Delsarte–Yudin bounds for 64 particles on the sphere S¹⁵ with the Coulomb repulsion 1/r

N = 64 classical particles lie on the unit sphere in ℝ¹⁶, and r is the chord between two. The energy E sums 1/r over all 2016 pairs, and E₀ is its minimum.

Bounds are rounded outwards (lower ones down, upper ones up). Gaps come from the printed bounds.

With t = x·y = 1 − r²/2, a pair has f(t) = 1/(2 − 2t)^(1/2). The zonal polynomials of S¹⁵ are P₁ = t, P₂ = (16t² − 1)/15, P₃ = (6t³ − t)/5, P₄ = (120t⁴ − 36t² + 1)/85, … By the addition theorem, each structure factor S_k = 1 + (1/32) Σ_pairs P_k(t) is a sum of squares. For h = Σ c_k P_k,
E = 2048 c₀ − 32 h(1) + Σ_pairs (f − h) + 32 Σ_(k≥1) c_k S_k,
so E₀ ≥ 2048 c₀ − 32 h(1) if h ≤ f and c₁, c₂, … ≥ 0.

Where should h touch f? The uniform moments are ⟨t^j⟩ = 0, 1/16, 0, 1/96, … If S₁ to S_m vanished, a particle's 63 partners would have Σ t^j = 64⟨t^j⟩ − 1 = −1, 3, −1, −1/3, … up to j = m. Rule m, the Gauss or Radau quadrature for these sums, puts w partners at each root t of a polynomial. As f's derivatives are nonnegative, its Hermite interpolant there is an h ≤ f. Each has c_k ≥ 0, and proves E₀ ≥ 32 Σ w f. The last column is the rule's own 1 + Σ w P_(m+1)(t), which no real configuration can make negative. All entries are calculated from the unrounded t and w.
m | polynomial | t (w) | f(t) | lower bound | S_(m+1)
1 | 63t + 1 | −0.016 (63) | 0.7016 | 1414.3 | −3.2
2 | (t + 1)(31t − 1) | −1 (2.94), 1/31 (60.06) | 0.5000, 0.7188 | 1428.52 | −2.3
3 | 47t² + 15t − 2 | −0.420 (14.14), 0.101 (48.86) | 0.5933, 0.7459 | 1434.618 | 1.1
At m = 4 the rule needs w = −5.5 at t = −1. Rule 3 has S₅ = 1.4, S₆ = 0.92, S₇ = 0.88, S₈ = 1.0, S₉ = 1.0, and nothing negative up to k = 16, so by duality those degrees add nothing.

For an explicit h of degree 3, round the nodes to −0.4, −0.4, 0.1, 0.1 (doubled where h is tangent). Calculated unrounded and shown to 6 decimals, f's divided differences are
order 0: 0.597614, 0.597614, 0.745356, 0.745356
order 1: 0.213434, 0.295483, 0.414087
order 2: 0.164099, 0.237207
order 3: 0.146214
h = 0.597614 + 0.213434(t + 0.4) + 0.164099(t + 0.4)² + 0.146214(t + 0.4)²(t − 0.1)
= 0.706904 + 0.35641t + 0.266449t² + 0.146214t³
= 0.723557 + 0.380779 P₁ + 0.249796 P₂ + 0.121845 P₃.
Here f − h = (t + 0.4)²(t − 0.1)² f⁽⁴⁾(ξ)/24 ≥ 0, h(1) = 1.47598 and E₀ ≥ 1434.61.

The best of 1000 numerical descents has, numerically, 14 kinds of site, with t from −0.725 to 0.253. Its verified energy gives 1434.618 ≤ E₀ ≤ 1435.111. Random positions average 1464.20, so the correlation energy (the amount that the upper bound saves) is 29.09. Relative to the correlation energy, the gap is 72% at degree 1, 23% at 2 and 1.7% at 3.

Of the remaining gap of 0.493, Σ (f − h) supplies 74.5% (all shares are uncertified, and from unrounded values). Here the trial's pairs are assigned to the relaxed optimum's nearest shell in t:
r | partners, relaxed | partners, trial | share of gap
1.341 | 48.9 | 49.03 | 43.9%
1.685 | 14.1 | 13.97 | 30.6%
The S_k supply 25.5%. Forbidding P_k at degree 3 adds the last column to the relative gap. A 0 means zero within the solvers' tolerance.
k | c_k | relaxed S_k | trial S_k | share of gap | loss
1 | 0.381 | 0 | 1.8×10⁻⁸ | under 0.1% | 853%
2 | 0.249 | 0 | 0.0041 | 6.6% | 70%
3 | 0.119 | 0 | 0.024 | 18.9% | 21%

No slack term can exceed the gap, so a ground state has every r ≥ 0.56 (by interval bounds on the last f − h; the trial's least is 1.223) and S₁ ≤ 0.493/(32c₁) ≤ 0.041, or |Σx| ≤ 1.7.